The spin of four strongly repelling electrons on an eight-dot piece of the triangular lattice

The dots, with one orbital each, lie on a triangular grid:

 1   2       3
   4   5   6
         7   8

The 11 nearest-neighbour bonds are 1–2, 4–5–6–7–8, 1–4, 2–4, 2–5, 3–6, 5–7 and 6–8. The Hamiltonian is H = −t Σ hᵢⱼ + U Σ nᵢ↑nᵢ↓, where hᵢⱼ = Σσ (c†ᵢσ cⱼσ + h.c.) hops along a bond. Here t = −1, so energies are in units of |t|.

This finite Hubbard model holds four electrons, and E(S) is its lowest energy with total spin S. Which spin does the ground state have at large U, and from which U on can that be proved?

Each U that suffices for the proof is rounded up, and any U up to which a trial state wins is rounded down. Ratios come from the printed numbers.

The one-electron levels are −2.068845, −1.394945, −1 (twice), 0, 0.326877, 2.082034 and 3.054880. The fully polarized state fills the lowest four, for an energy of −5.4638 at any U. Let T be the hopping, P project on states with no doubly occupied dot, and Q = 1 − P. At U = ∞ only PTP is left.

S | multiplets in P | in Q | lowest of T | lowest of PTP
0 | 140 | 196 | −6.9276 | −5.40071
1 | 210 | 168 | −6.5326 | −5.42344
2 | 70 | 0 | −5.4638 | −5.46379

The quintet wins at U = ∞, and since that state feels no repulsion, its energy E* ≈ −5.46379 is an upper bound at every U. For another spin, let γ be the height of PTP above E*, and κ the depth of T below E*, so that Q(H − E*)Q ≥ U − κ. With B = QTP, the Schur complement shows that this spin lies above E* once U > κ + ‖B(PTP − E*)⁻¹B†‖, and more crudely once U > κ + ‖B‖²/γ. For S = 1 the crude value is about 1.0688 + 14.29/0.04035. Keeping all of QHQ gives the exact U at which the spin passes E*. Each value is rounded up and verified (0.1 s in all), and covers every larger U.

S | κ | γ | ‖B‖² | U that suffices: crude | with the resolvent | with all of QHQ
0 | 1.4638 | 0.06308 | 22.08 | 352 | 33.1 | 28.5
1 | 1.0688 | 0.04035 | 14.29 | 356 | 33.4 | 29.1

So the ground state is a quintet for every U ≥ 29.1. The crude test asks for 12 times that, and the resolvent for 1.15 times. A trial state with S = 1 beats E* at U = 29 and below. Uncertified values of E(S) − E*, for the spins that depend on U, are:

U | S = 0 | S = 1
1 | −0.879 | −0.728
2 | −0.511 | −0.499
5 | −0.244 | −0.201
10 | −0.106 | −0.078
20 | −0.025 | −0.018
50 | 0.027 | 0.017
100 | 0.045 | 0.029

Other electron numbers N < 8 go the same way. Near ties at U = ∞ are left undecided.

N | E* | other S | κ | γ | ‖B‖² | U with the resolvent | with all of QHQ
2 | −3.471 (S = 0 or 1, within 0.01) | – | – | – | – | – | –
3 | −4.5677 (S = 1/2) | 3/2 | −0.1039 | 0.1039 | 0.00 | 0 | 0
5 | −5.4638 (S = 5/2) | 1/2 | 2.4638 | 0.0435 | 22.79 | 87.8 | 83.1
5 | the same | 3/2 | 2.0688 | 0.0184 | 14.50 | 126 | 122
6 | −5.137 (S = 2 or 3, within 0.01) | – | – | – | – | – | –
7 | −3.055 (S = 1/2, 3/2, 5/2 or 7/2, within 0.01) | – | – | – | – | – | –